The monomer–dimer gas on the dice lattice with two types of bond

The infinite dice lattice has sites A, B and C in each cell (r₁,r₂). With a bare letter meaning cell 0, the bonds of type 1 are the translates of A–B, A–B(−1,0), A–B(0,−1), B–C and B–C(−1,0); those of type 2 are the translates of B–C(0,−1). Dimers cover bonds, no two sharing a site, with activity 3z on type 1 and z on type 2, where z = 1/2. Bound the pressure p = lim (ln Z)/N per site.

Bounds are rounded outwards (lower ones down, upper ones up). Gaps and percentages come from the printed numbers.

By Heilmann–Lieb the matching polynomial's roots are real, with squares x ≤ 4×15 = 60, as a path continues along bonds of total weight at most 15. So p is the mean of g(x) = ½ ln(1 + (1/2)x), whose derivatives alternate in sign. By Godsil, ⟨xᵏ⟩ counts closed walks of length 2k on the tree of self-avoiding paths, each outward step weighted by its activity over z.

From A, the paths of 1, 2, … steps weigh 9, 117, 594, 7560, 36288, and the closed walks of 2, 4, … steps 9, 9² + 3×3×13 = 198, 9³ + 2×9×117 + 3×3×13² + 594 = 4950, then 132660 and 3710700.
From B, the paths of 1, 2, … steps weigh 16, 84, 1104, 5220, 67320, and the closed walks of 2, 4, … steps 16, 16² + 3×3×6 + 2×3×4 + 6 = 340, 16³ + 2×16×84 + 3×3×6² + 2×3×4² + 6² + 1104 = 8344, then 221272 and 6148816.
From C, the paths of 1, 2, … steps weigh 7, 93, 510, 6408, 31032, and the closed walks of 2, 4, … steps 7, 7² + 2×3×13 + 15 = 142, 7³ + 2×7×93 + 2×3×13² + 15² + 510 = 3394, then 88612 and 2438116.
With three rings of 4 bonds per cell, of total weight 135, the mean first departs from that on the tree of all non-reversing paths at k = 4: 443624/3 − 8×135/3 = 442544/3.

For k = 0, 1, …, the moments mₖ = ⟨xᵏ⟩ begin 1, 32/3, 680/3, 16688/3, 442544/3, 12297632/3, 352501040/3, 10329090944/3. The means of (60 − x)xᵏ begin 148/3, 1240/3, 24112/3, 558736/3, 14255008/3, 385356880/3.

A Gauss, Radau or Lobatto rule replaces the spectrum by a few weighted nodes with the same moments up to order K, fixing none, one or both ends of x's range as nodes. The others are the roots of a polynomial that is orthogonal under the weight which vanishes at those ends. The rule integrates a Hermite interpolant of g, whose remainder has one sign, so rules with a node at 0 give lower bounds and the others upper bounds.
K = 1: Lobatto gives (37/45) g(0) + (8/45) g(60), so p ≥ 0.305.
   Gauss gives g(32/3), so p ≤ 0.923.
K = 2: Radau gives (127/255) g(0) + (128/255) g(85/4), so p ≥ 0.615.
   Radau gives 0.9557 g(310/37) + (127/2865) g(60) ≈ 0.787 + 0.076, so p ≤ 0.863.
K = 3: Lobatto gives 0.46795 g(0) + 0.52414 g(3014/155) + 0.0079118 g(60) ≈ 0 + 0.6217 + 0.0136, so p ≥ 0.635.
   Gauss, from the roots of 127x² − 3538x + 8952, gives 0.6468 g(2.815) + 0.35323 g(25.044) ≈ 0.2841 + 0.4600, so p ≤ 0.745.
K = 4: Radau, from the roots of 373x² − 14654x + 116878, gives 0.3860 g(0) + 0.3889 g(11.13) + 0.2251 g(28.16) ≈ 0 + 0.366 + 0.305, so p ≥ 0.671.
   Radau, from the roots of 10578x² − 274969x + 580438, gives 0.61257 g(2.3175) + 0.38539 g(23.677) + 0.002036 g(60) ≈ 0.23570 + 0.49184 + 0.00350, so p ≤ 0.732.
K = 5: Lobatto, from the roots of 290219x² − 10947832x + 82111550, gives 0.3772 g(0) + 0.3753 g(10.33) + 0.2472 g(27.39) + 0.0003099 g(60) ≈ 0 + 0.341 + 0.332 + 0.001, so p ≥ 0.674.
   Gauss, from the roots of 67673x³ − 3030616x² + 31567106x − 26218512, gives 0.478034 g(0.90814) + 0.343382 g(14.546) + 0.178584 g(29.329) ≈ 0.089 + 0.363 + 0.246, so p ≤ 0.698.

Gaps are relative to the last row's midpoint, p ≈ 0.682, and K = 9 is skipped.
K | p ≥ | p ≤ | gap/p
6 | 0.679 | 0.695 | 2.3%
7 | 0.6802 | 0.6855 | 0.78%
8 | 0.6813 | 0.6847 | 0.50%
10 | 0.68159 | 0.68230 | 0.10%
These rules and 10 exact moments took 0.1 s. The Mayer series begins 8/3 − 85/6 + 1043/9 − 27659/24 ≈ −1048, with growing terms. At K = 8, knowing only x ≤ 120 gives p ≤ 0.6851, and having no ceiling p ≤ 0.6855, which multiply the gap by 1.1 and 1.2.

The covered share of the sites is ρ = ⟨zx/(1 + zx)⟩. Its derivatives in x alternate too, and the rules without the top node are Padé approximants. These are the first few.
ρ ≤ 32z/(3 + 32z) ≤ 0.8422
ρ ≥ 128z/(12 + 255z) ≥ 0.4587
ρ ≤ (4064z + 26856z²)/(381 + 10614z + 26856z²) ≤ 0.7053
ρ ≥ (11936z + 215288z²)/(1119 + 43962z + 350634z²) ≥ 0.5398
ρ ≤ (2165536z + 50962072z² + 78655536z³)/(203019 + 9091848z + 94701318z² + 78655536z³) ≤ 0.6184
K = 10 gives 0.5636 ≤ ρ ≤ 0.5673. The Bethe approximation, which ignores rings, gives p ≈ 0.68093, and that lies 0.097% of p below the lower bound.